Young-diagram inequalities for an SU(4) strip with three sites, one heptagon and one octagon per cell

For each n ∈ ℤ, the sites aₙ, bₙ and cₙ have four states (colours), P swaps two sites, and

H = Σₙ [P(aₙ, aₙ₊₁) + P(aₙ, bₙ₊₁) + P(cₙ, aₙ₊₂) + 2 P(bₙ, cₙ₊₁)].

Bound the ground-state energy per cell, e, in exact rationals.

Bounds are rounded outwards (lower ones down, upper ones up), but values after ≈ are rounded to the nearest. The gap and percentages come from the printed bounds.

Averaged over n, let x = ⟨P(aₙ, aₙ₊₁)⟩, y = ⟨P(aₙ, bₙ₊₁) + P(cₙ, aₙ₊₂)⟩/2 and z = ⟨P(bₙ, cₙ₊₁)⟩, so that e = x + 2y + 2z. A block here is two groups of sites, with one coupling inside each and one between them. The sum P(A) of all swaps in a group equals Σ(column − row) over the boxes of its Young diagram, which has at most four rows and is written by row lengths. The swaps across are P(A; B) = P(A ∪ B) − P(A) − P(B), and α⊗β → γ gives the diagrams of A, B and A ∪ B. A block's lowest level, averaged over its images under the lattice's symmetries, is a linear inequality on the means, and a linear program combines these.

Single bonds give x ≥ −1, y ≥ −1 and z ≥ −1, so e ≥ −1 − 2 − 2 = −5. Such blocks of three or four gain nothing in x, y and z alone.

Blocks of five sites:
- P(c₁, a₂, a₄, b₄; a₃) is least for [211]⊗[1] → [2111], at −5 + 2 = −3, so x + y ≥ −3/2 (the last optimum had −2).
Then e = (x + y) + y + 2z ≥ −3/2 − 1 − 2 = −9/2 = −4.5. An optimal point is x = −1/2, y = −1, z = −1. Such blocks of six gain nothing in x, y and z alone.

Bring in the uncoupled p = ⟨P(aₙ, bₙ) + P(cₙ, aₙ₊₁)⟩/2, q = ⟨P(bₙ, bₙ₊₁) + P(cₙ, cₙ₊₁)⟩/2, r = ⟨P(aₙ, cₙ₊₁) + P(bₙ, aₙ₊₂)⟩/2 and t = ⟨P(aₙ, cₙ₊₂) + P(bₙ, aₙ₊₃)⟩/2, which must cancel in the end:
- 2P(a₁, b₃, c₃; a₂, b₂) − P(a₂, b₂) is least for [111]⊗[2] → [2111], at 2(−5 + 3 − 1) − 1 = −7, tied with [21]⊗[11] → [2111] and [21]⊗[2] → [221], so 2x + 4y + 2z − p + 2q + 2r ≥ −7.
- 3P(a₂, b₂, c₃; a₁) − P(a₂, b₂, c₃) is least for [111]⊗[1] → [1111], at 3(−6 + 3) − (−3) = −6, tied with [21]⊗[1] → [211] and [3]⊗[1] → [31], so 3x + 3y − z − p − r + 3t ≥ −6.
- P(c₁, a₂, c₂, a₄, b₄; a₃) is least for [221]⊗[1] → [2211], at −5 + 2 = −3, tied with [311]⊗[1] → [3111], so 2x + 2y + p ≥ −3.
- 2P(a₁, c₃; b₂) − P(a₁, c₃) is least for [11]⊗[1] → [111], at 2(−3 + 1) − (−1) = −3, tied with [2]⊗[1] → [21], so 2y + 2z − t ≥ −3.
- 2P(c₂, c₃; a₁) − P(c₂, c₃) is least for [11]⊗[1] → [111], at 2(−3 + 1) − (−1) = −3, tied with [2]⊗[1] → [21], so −q + 2r + 2t ≥ −3.
Then e = (6/23)(x + y) + (1/46)(2x + 4y + 2z − p + 2q + 2r) + (3/23)(3x + 3y − z − p − r + 3t) + (7/46)(2x + 2y + p) + (11/23)(2y + 2z − t) + (26/23)z + (1/23)(−q + 2r + 2t) ≥ −9/23 − 7/46 − 18/23 − 21/46 − 33/23 − 26/23 − 3/23 = −103/23 ≈ −4.4783. An optimal point is x = −12/23, y = −45/46, z = −1, p = 0, q = 8/23, r = −17/46, t = −22/23.

All two-group blocks of up to six among nine consecutive sites (ordered a₁, b₁, c₁, a₂, …), with 16 unknowns, give e ≥ −4.4538 from 12 inequalities, a separate certificate that is not printed. The uncoupled p, q, r and t were picked with hindsight, by trying subsets of the means in this program's certificate.

From above, take products of antisymmetrized blocks. A swap is −1 inside one, and between blocks its mean is the chance of equal colours. Periods of 1, 2, 3 and 4 cells were searched.
- Single sites, repeated every two cells: give colour 1 to a₁, b₁, colour 2 to c₁, a₂ and colour 3 to b₂, c₂. Then x = 0, y = 0 and z = 0, so e ≤ 0.
- Pairs, repeated every four cells: antisymmetrize a₁a₂ in colours {1, 2}, b₁c₂ in colours {1, 2}, b₂c₃ in colours {3, 4}, a₃a₄ in colours {3, 4}, b₃c₄ in colours {3, 4} and b₄c₅ in colours {1, 2}. Then x = (−2×1 + 2×0)/4 = −1/2, y = 0 and z = −1, so e ≤ −5/2 = −2.5.
- Up to four sites, repeated every three cells: antisymmetrize b₁c₂a₄ in colours {1, 2, 3}, b₂c₃a₅ in colours {1, 3, 4} and b₃c₄a₆ in colours {1, 2, 4}. Then x = 2/9, y = (3×2/9 − 3×1)/6 = −7/18 and z = −1, so e ≤ −23/9 ≈ −2.5556.

Numerically, weighted clusters of 8 sites certify e ≥ −4.555 (0.5 s for the best cluster tried), and a matrix-product state of bond dimension 32 certifies e ≤ −2.940 (24 s). The gap between the rational bounds −4.4538 (from all two-group blocks) and −23/9 is 1.90, about 45% of the best upper bound's depth below the infinite-temperature energy of 1.25.

The matrix-product state has x = −0.591, y = −0.241, z = −0.934, p = 0.202, q = 0.255, r = 0.244 and t = 0.036 (uncertified).